Moment hierarchy for the spin-1/2 XY model on a six-coordinated cubic net, J = (1, 0.5)

Spins 1/2 with Pauli matrices X, Y, Z sit on an infinite six-coordinated cubic net. Its 3D cell has six sites (A1 to A6), and A6(−1,0,−1) is A6 shifted by (−1,0,−1) cells. Each cell's 18 bonds form two symmetry classes:
class 1, J₁ = 1: A1–A6, A1–A6(−1,0,−1), A2–A5, A2–A5(0,−1,−1), A3–A4, A3–A4(−1,−1,0) (making chains)
class 2, J₂ = 0.5: A1–A2, A1–A3, A1–A4, A1–A5(0,0,−1), A2–A3, A2–A4(0,−1,0), A2–A6, A3–A5, A3–A6(−1,0,0), A4–A5(0,0,−1), A4–A6(0,1,0), A5–A6(−1,0,0) (making a connected net)
H = Σ J (XᵢXⱼ + YᵢYⱼ) counts each bond once. Bound the ground-state energy per site, e.

Bounds and proved ranges are rounded outwards (lower ends down, upper ends up), and a tiny safety margin can shift even round values. Gaps and percentages come from the printed numbers.

Let t₁, t₂ be the means of ⟨XX + YY⟩ over each class. Then e = t₁ + t₂. Averaged over spin rotations about z, a bond has ⟨XX⟩ = ⟨YY⟩ = t/2. Squares give a first bound. Products are symmetrized, so that anticommuting strings cancel, and a string outside H is bounded by ±1.
Call A1 site 0 and A6, A6(−1,0,−1), A2, A3, A4, A5(0,0,−1) sites 1 to 6, with T₁ = X₀X₁+X₀X₂+Y₀Y₁+Y₀Y₂ and T₂ = X₀X₃+X₀X₄+X₀X₅+X₀X₆+Y₀Y₃+Y₀Y₄+Y₀Y₅+Y₀Y₆. For V = 5.01 + T₁ + 0.45 T₂,
  0 ≤ V² = 25.1001 + 10.02 T₁ + 4.509 T₂ + T₁² + 0.9 T₁T₂ + 0.2025 T₂².
On average T₁ = 2t₁, T₂ = 4t₂, T₁² ≤ 12, T₁T₂ ≤ 12 + 2t₂ and T₂² ≤ 28 + 2t₁ + 4t₂, so 20.445 t₁ + 20.646 t₂ ≥ −53.5701.
Multiplying by 0.04844 gives e ≥ −2.59494 + R, with the remainder R = 0.00965 t₁ − 0.0001 t₂ (rounded away from zero). Since t₁ ≥ −2 and t₂ ≤ 2, R ≥ −0.0195. So e ≥ −2.6145.

Any state bounds e from above. These repeat a unit along the given cell vectors, perhaps with commuting or disjoint gates on top, so that interval arithmetic can evaluate them on the infinite lattice.
optimized unit | repeated by | e ≤
twelve unentangled spins | (1,1,0) (1,0,1) (0,1,1) | −1.0897
twelve spins with 36 commuting gates exp(−iθSᶻSᶻ), one a bond, in local axes | (1,1,0) (1,0,1) (0,1,1) | −1.2600
one 16-site and one 8-site cluster | (1,2,2) (1,2,0) (1,0,0) | −1.2441
one 16-site and one 8-site cluster joined by five 4-site and one 3-site gate | (1,2,2) (1,2,0) (1,0,0) | −1.2951

The matrix ⟨P†Q⟩ over any list of operators is positive semidefinite in every state. A ground state averaged over symmetries keeps its energy, so entries can be equated under translations and 12 point operations, and many vanish or coincide by spin symmetries and time reversal. Optimizing over the remaining entries, or moments, is a semidefinite program, whose dual certificate is verified in interval arithmetic. The list is centred on A1, with 1 included, and reach is the sum of an operator's sites' distances from the centre, in bonds. For example, with A1, A6, A2, A6(−1,0,−1) as sites 0 to 3, the matrix's real part includes
P \ Q | X₀ | X₁ | X₂ | iZ₀Y₂ | iZ₀Y₃
X₀ | 1 | (1/2)t₁ | (1/2)t₂ | (1/2)t₂ | (1/2)t₁
X₁ | (1/2)t₁ | 1 | (1/2)t₂ | 0 | 0
X₂ | (1/2)t₂ | (1/2)t₂ | 1 | −⟨Z₀Z₂⟩ | 0
iZ₀Y₂ | (1/2)t₂ | 0 | −⟨Z₀Z₂⟩ | 1 | ⟨Y₂Y₃⟩
iZ₀Y₃ | (1/2)t₁ | 0 | 0 | ⟨Y₂Y₃⟩ | 1

rung | operators added (how many) | moments | e ≥ | relative gap to −1.2951 | uncertified t₁, t₂ | seconds
1 | X, Y, Z to reach 1 (21); H's own bond strings to reach 1 (12) | 14 | −1.6563 | 28% | −1.17, −0.48 | <0.1
2 | X, Y, Z to reach 2 (69); H's own bond strings to reach 2 (22) | 105 | −1.6286 | 26% | −1.29, −0.33 | <0.1
3 | other Pauli strings on bonds to reach 2 (77) | 199 | −1.5474 | 19% | −1.32, −0.23 | <0.1
4 | products of spins two steps apart to reach 2 (234) | 1159 | −1.5087 | 16% | −1.28, −0.23 | 0.8
5 | three-spin products to reach 2 (405) | 1159 | −1.4897 | 15% | −1.29, −0.20 | 0.9
6 | H's own bond strings to reach 3 (62); other Pauli strings on bonds to reach 4 (301) | 4323 | −1.4529 | 12% | −1.25, −0.20 | 30
Three-spin products live on connected triples.

Starting from rung 5's −1.4897, each group of operators is either dropped or extended by one shell, and the extensions' gains were used to choose rung 6:
operators | e ≥ if dropped | next reach (how many) | moments | e ≥ if extended
X, Y, Z | −1.4897 | not run | – | –
H's own bond strings | −1.4897 | 3 (62) | 1639 | −1.4863
other Pauli strings on bonds | −1.4918 | 3 (217) | 2507 | −1.4539
products of spins two steps apart | −1.5054 | not run | – | –
three-spin products | −1.5087 | not run | – | –
Dropping three-spin products costs most, 0.019 or 9.8% of that rung's gap. Of the extensions that were run, that of other Pauli strings on bonds gains most, 0.0358 or 18% of that rung's gap. Adding other Pauli strings on bonds gained 0.0812 at first, but only 0.0021 of that is lost by dropping them now.

Rung 6 raises the −2.6145 worked out above to −1.4529, with a separate certificate that isn't printed. So −1.4529 ≤ e ≤ −1.2951, which is 0.2054 to 0.3632 below the unentangled state's −1.0897. Minimizing and maximizing a mean under rung 5 and e ≤ −1.2951 bounds it too.
symmetry-averaged mean | rung 6, uncertified | best trial state | proved range
t₁ | −1.254 | −1.187 | −1.363 to −0.773
t₂ | −0.199 | −0.108 | −0.522 to 0.065
XX on A1–A5 (2 steps) | 0.110 | not run | −0.201 to 0.442
XX on A1–A6(−1,0,0) (2 steps) | 0.181 | not run | −0.609 to 0.625
XX on A1–A6(0,0,−1) (3 steps) | 0.198 | not run | −0.811 to 0.811
XX on A1–A2(−1,0,0) (3 steps) | −0.038 | not run | −0.501 to 0.765
XX on A1–A4(−1,0,0) (4 steps) | −0.056 | not run | not run

At other values of J₂, rung 5 and a state with commuting gates, its repeating unit and angles chosen afresh for each row, give these bounds, beside the rung's uncertified means:
J₂ | e ≥ | e ≤ | relative gap | t₁ | t₂ | XX on A1–A5
−0.1 | −1.3731 | −1.2082 | 14% | −1.36 | 0.08 | −0.03
0.1 | −1.3731 | −1.2081 | 14% | −1.36 | −0.08 | 0.03
0.3 | −1.4197 | −1.2250 | 16% | −1.33 | −0.15 | 0.08
0.7 | −1.5858 | −1.3199 | 20% | −1.19 | −0.28 | 0.18
0.9 | −1.7231 | −1.4109 | 22% | −0.96 | −0.42 | 0.26
1.3 | −2.1507 | −1.7296 | 24% | −0.63 | −0.59 | 0.32